Anticommuting sets for ten Majorana fermions with seven couplings

The γᵢ are Hermitian, with γᵢγⱼ + γⱼγᵢ = 2δᵢⱼ, and act on 32 states, of both fermion parities. A string is a Hermitian product such as iγ₁γ₂, and squares to 1. Enclose the lowest eigenvalue E₀ of
  (a) H = iγ₃γ₈ − 2γ₁γ₃γ₇γ₈ − 2γ₁γ₄γ₆γ₁₀ − 2γ₂γ₃γ₄γ₁₀ + γ₃γ₅γ₉γ₁₀ − γ₄γ₅γ₈γ₁₀ − 2γ₆γ₇γ₈γ₁₀
  (b) H = iγ₃γ₈ − γ₁γ₃γ₇γ₈ − 2γ₁γ₄γ₆γ₁₀ − 2γ₂γ₃γ₄γ₁₀ + 2γ₃γ₅γ₉γ₁₀ + γ₄γ₅γ₈γ₁₀ + 2γ₆γ₇γ₈γ₁₀

Bounds are rounded outwards (lower ones down, upper ones up). Percentages come from the rounded numbers as printed.

(a) Giving each term its own lowest eigenvalue, E₀ ≥ −11. These terms anticommute:
  iγ₃γ₈ with γ₂γ₃γ₄γ₁₀, γ₃γ₅γ₉γ₁₀, γ₄γ₅γ₈γ₁₀, γ₆γ₇γ₈γ₁₀
  γ₁γ₃γ₇γ₈ with γ₁γ₄γ₆γ₁₀, γ₂γ₃γ₄γ₁₀, γ₃γ₅γ₉γ₁₀, γ₄γ₅γ₈γ₁₀
  γ₁γ₄γ₆γ₁₀ with γ₃γ₅γ₉γ₁₀
  γ₂γ₃γ₄γ₁₀ with γ₆γ₇γ₈γ₁₀
  γ₃γ₅γ₉γ₁₀ with γ₆γ₇γ₈γ₁₀
A sum Σ aP of mutually anticommuting strings squares to Σ a², so it is at least −√(Σ a²). Splitting the terms into such groups,
  iγ₃γ₈ − 2γ₂γ₃γ₄γ₁₀ − 2γ₆γ₇γ₈γ₁₀ ≥ −√(1 + 4 + 4) = −3
  −2γ₁γ₃γ₇γ₈ − 2γ₁γ₄γ₆γ₁₀ + γ₃γ₅γ₉γ₁₀ ≥ −√(4 + 4 + 1) = −3
  −γ₄γ₅γ₈γ₁₀ ≥ −1
and E₀ ≥ −7.

Putting a = ⟨P⟩ gives Σ⟨P⟩² ≤ 1 on any such set. These inequalities can be added with weights, even where the sets overlap. The weighted sets
  3 × {γ₁γ₃γ₇γ₈, γ₄γ₅γ₈γ₁₀}
  8 × {iγ₃γ₈, γ₂γ₃γ₄γ₁₀, γ₆γ₇γ₈γ₁₀}
  7 × {γ₁γ₃γ₇γ₈, γ₁γ₄γ₆γ₁₀, γ₃γ₅γ₉γ₁₀}
add up to 8⟨iγ₃γ₈⟩² + 10⟨γ₁γ₃γ₇γ₈⟩² + 7⟨γ₁γ₄γ₆γ₁₀⟩² + 8⟨γ₂γ₃γ₄γ₁₀⟩² + 7⟨γ₃γ₅γ₉γ₁₀⟩² + 3⟨γ₄γ₅γ₈γ₁₀⟩² + 8⟨γ₆γ₇γ₈γ₁₀⟩² ≤ 18. By Cauchy–Schwarz, with each squared coupling divided by its coefficient in that sum,
  ⟨H⟩² ≤ 18·(1/8 + 4/10 + 4/7 + 4/8 + 1/7 + 1/3 + 4/8) = 6483/140,
so E₀ ≥ −6.8050.

For an upper bound, start from the uniform mixture with γ₂γ₃γ₄γ₁₀ = γ₁γ₄γ₆γ₁₀ = γ₄γ₅γ₈γ₁₀ = 1. With c = cos θ and s = sin θ, U = exp(iθG/2) has U†PU = cP + i·sPG if P anticommutes with G. Apply U in turn for
  G = iγ₂γ₃γ₄γ₆γ₇γ₈, c₁ = 21/29, s₁ = −20/29
  G = iγ₃γ₄γ₆γ₇γ₈γ₁₀, c₂ = 12/13, s₂ = 5/13
  G = iγ₁γ₃γ₄γ₅γ₆γ₉, c₃ = 24/25, s₃ = −7/25
  G = γ₃γ₄γ₅γ₁₀, c₄ = 40/41, s₄ = −9/41
Only products of the fixed strings have nonzero means in the starting state, so ⟨iγ₃γ₈⟩ = c₂s₄ = −108/533, ⟨γ₁γ₃γ₇γ₈⟩ = s₂c₄ = 200/533, ⟨γ₁γ₄γ₆γ₁₀⟩ = c₂c₃ = 288/325, ⟨γ₂γ₃γ₄γ₁₀⟩ = c₁c₂c₄ = 10080/15457, ⟨γ₃γ₅γ₉γ₁₀⟩ = c₂s₃c₄ = −672/2665, ⟨γ₄γ₅γ₈γ₁₀⟩ = c₂c₄ = 480/533, ⟨γ₆γ₇γ₈γ₁₀⟩ = −s₁c₃c₄ = 768/1189. This gives ⟨H⟩ = −108/533 − 2·(200/533) − 2·(288/325) − 2·(10080/15457) − 672/2665 − 480/533 − 2·(768/1189) ≤ −6.4742.

Hence −6.8050 ≤ E₀ ≤ −6.4742, a gap of 5.1% of the trial energy's depth below the spectrum's mean (at 0). Numerically (uncertified) E₀ ≈ −6.6831, so the upper bound has 63% of the slack.

(b) Term by term, E₀ ≥ −11. Grouping the terms,
  iγ₃γ₈ − 2γ₂γ₃γ₄γ₁₀ + 2γ₆γ₇γ₈γ₁₀ ≥ −√(1 + 4 + 4) = −3
  −γ₁γ₃γ₇γ₈ − 2γ₁γ₄γ₆γ₁₀ + 2γ₃γ₅γ₉γ₁₀ ≥ −√(1 + 4 + 4) = −3
  γ₄γ₅γ₈γ₁₀ ≥ −1
and E₀ ≥ −7.

The weighted sets
  1 × {iγ₃γ₈, γ₄γ₅γ₈γ₁₀}
  1 × {γ₁γ₃γ₇γ₈, γ₄γ₅γ₈γ₁₀}
  6 × {iγ₃γ₈, γ₂γ₃γ₄γ₁₀, γ₆γ₇γ₈γ₁₀}
  6 × {γ₁γ₃γ₇γ₈, γ₁γ₄γ₆γ₁₀, γ₃γ₅γ₉γ₁₀}
add up to 7⟨iγ₃γ₈⟩² + 7⟨γ₁γ₃γ₇γ₈⟩² + 6⟨γ₁γ₄γ₆γ₁₀⟩² + 6⟨γ₂γ₃γ₄γ₁₀⟩² + 6⟨γ₃γ₅γ₉γ₁₀⟩² + 2⟨γ₄γ₅γ₈γ₁₀⟩² + 6⟨γ₆γ₇γ₈γ₁₀⟩² ≤ 14. By Cauchy–Schwarz,
  ⟨H⟩² ≤ 14·(1/7 + 1/7 + 4/6 + 4/6 + 4/6 + 1/2 + 4/6) = 145/3,
so E₀ ≥ −6.9523.

For an upper bound, start from the uniform mixture with γ₁γ₄γ₆γ₁₀ = 1, γ₄γ₅γ₈γ₁₀ = γ₆γ₇γ₈γ₁₀ = −1. Apply U in turn for
  G = iγ₂γ₃γ₄γ₆γ₇γ₈, c₁ = 21/29, s₁ = −20/29
  G = iγ₁γ₃γ₄γ₅γ₆γ₉, c₂ = 15/17, s₂ = −8/17
  G = γ₃γ₄γ₅γ₁₀, c₃ = 40/41, s₃ = 9/41
  G = iγ₃γ₄γ₆γ₇γ₈γ₁₀, c₄ = 40/41, s₄ = 9/41
Then ⟨iγ₃γ₈⟩ = −s₃ = −9/41, ⟨γ₁γ₃γ₇γ₈⟩ = c₂s₄ = 135/697, ⟨γ₁γ₄γ₆γ₁₀⟩ = c₂c₄ = 600/697, ⟨γ₂γ₃γ₄γ₁₀⟩ = −s₁c₃c₄ = 32000/48749, ⟨γ₃γ₅γ₉γ₁₀⟩ = s₂c₃ = −320/697, ⟨γ₄γ₅γ₈γ₁₀⟩ = −c₃c₄ = −1600/1681, ⟨γ₆γ₇γ₈γ₁₀⟩ = −c₁c₂c₃ = −12600/20213. This gives ⟨H⟩ = −9/41 − 135/697 − 2·(600/697) − 2·(32000/48749) + 2·(−320/697) − 1600/1681 + 2·(−12600/20213) ≤ −6.5644.

Hence −6.9523 ≤ E₀ ≤ −6.5644, a gap of 5.9% of the trial energy's depth below the spectrum's mean (at 0). Numerically E₀ ≈ −6.7632, so the upper bound has 51% of the slack.